Lower bounds from smaller clusters, for charges (−1, −3, +3, +1) of masses (10, 2, 1, 1)

Four point charges move in continuous three-dimensional space, with H = Σ pᵢ²/2mᵢ + Σᵢ<ⱼ qᵢqⱼ/rᵢⱼ and ħ = 1. Particles 1 to 4 have charges −1, −3, +3, +1 and masses 10, 2, 1, 1. E is the bottom of the spectrum, at zero total momentum. Labels such as 13 name groups of particles. Bound E by splitting H.

Bounds are rounded outwards (lower ones down, upper ones up). Gaps, and percentages of them, come from the printed numbers.

If H is split into pieces, E is at least the sum of their ground energies. An attraction −g/r with kinetic energy νk²/2, where the momentum k is conjugate to the separation, has the ground energy −g²/(2ν). An isolated pair has ν = 1/mᵢ + 1/mⱼ:
attracting pairs | g | ν | energy alone
13 | 3 | 1.1 | −45/11
14 | 1 | 1.1 | −5/11
23 | 9 | 1.5 | −27
24 | 3 | 1.5 | −3

Drop the repulsions (12, 34) and divide each particle's kinetic energy equally among its attractions. Rounded down, the pairs get ν₁₃ = ν₁₄ = 0.55; ν₂₃ = ν₂₄ = 0.75, so E ≥ −½[9/0.55 + 1/0.55 + 81/0.75 + 9/0.75] ≥ −69.091. Better, particle 1 gives all to 13; 2 gives all to 23; 3 gives 0.3 to 13 and 0.7 to 23; 4 gives 0.25 to 14 and 0.75 to 24. Then ν₁₃ = 0.4; ν₁₄ = 0.25; ν₂₃ = 1.2; ν₂₄ = 0.75, and E ≥ −½[9/0.4 + 1/0.25 + 81/1.2 + 9/0.75] = −53.000.

At zero total momentum p₁ can be eliminated, and any combination Σcₙpₙ with cⱼ − cᵢ = 1 (and c₁ = 0) is conjugate to the separation of i and j. A semidefinite program picks
k₁₃ = 0.673p₂ + p₃ + 0.357p₄, ν₁₃ = 0.624
k₁₄ = 0.157p₂ + 0.137p₃ + p₄, ν₁₄ = 0.335
k₂₃ = −0.436p₂ + 0.564p₃ − 0.09p₄, ν₂₃ = 1.426
k₂₄ = −0.191p₂ − 0.117p₃ + 0.809p₄, ν₂₄ = 1.027
To three decimals, Σνk² is 0.599p₂² + 1.098p₃² + 1.098p₄² + 0.199p₂·p₃ + 0.2p₂·p₄ + 0.198p₃·p₄, and twice the kinetic energy is 0.6p₂² + 1.1p₃² + 1.1p₄² + 0.2p₂·p₃ + 0.2p₂·p₄ + 0.2p₃·p₄. Unrounded, the latter minus the former is positive semidefinite. So E ≥ −½[9/0.624 + 1/0.335 + 81/1.426 + 9/1.027] ≥ −41.487.

A triple can also keep part of a repulsion. Each takes a positive part of the kinetic form, which fixes its three ν (rounded here, with their shares of the isolated values; the rest of each is spent in triples that lack that pair). Its energy is at least inf (hφ)/φ for its Hamiltonian h and any φ > 0 (Barta). Here log φ is a polynomial of 255 terms in compactified distances, and Bernstein expansions verify the infimum. With optimized shares:
234: potential −4.41/r₂₃ − 3/r₂₄ + 3/r₃₄, with ν₂₃ = 0.7347 (49%), ν₂₄ = 0.6056 (40%), ν₃₄ = 0.3698 (18%). Its pair 23 alone would have −13.24, and the triple is above −13.2863.
123: potential −3/r₁₃ − 4.59/r₂₃ + 3/r₁₂, with ν₁₃ = 0.7961 (72%), ν₂₃ = 0.7653 (51%), ν₁₂ = 0.1212 (20%). Its pair 23 alone would have −13.76, and the triple is above −13.8055.
124: potential −1/r₁₄, with ν₁₄ = 1.084 (99%), ν₂₄ = 0.786 (52%), ν₁₂ = 0.024 (4.0%). With one attraction only, the hydrogenic formula in the unrounded ν puts it above −0.4615.
No attraction goes to 134. So E ≥ −13.2863 − 13.8055 − 0.4615 ≥ −27.554.

From above, the separately calculated fragments 14 + 23 give E ≤ −27.454, which 200 correlated Gaussians don't improve. Relative to that energy:
pieces | E ≥ | gap | seconds
pairs, equal shares | −69.091 | 152% | –
pairs, tuned shares | −53.000 | 93% | –
pairs, mixed momenta | −41.487 | 51% | 0.04
triples | −27.554 | 0.36% | 30
Thus −27.554 ≤ E ≤ −27.454, from the row for triples. Triples close 99% of the gap that pairs leave.

The rest is uncertified. The triples' own trial energies add up to −27.463, so up to about 91% of their gap comes from bounding them, and the rest from the splitting. With the repulsions dropped, the best triples would give about −40.6. The last column is the loss, relative to |E|, of the best splitting without that triple and its copies.
triple | loss without it
234 | 12%
123 | 28%
124 | under 0.5%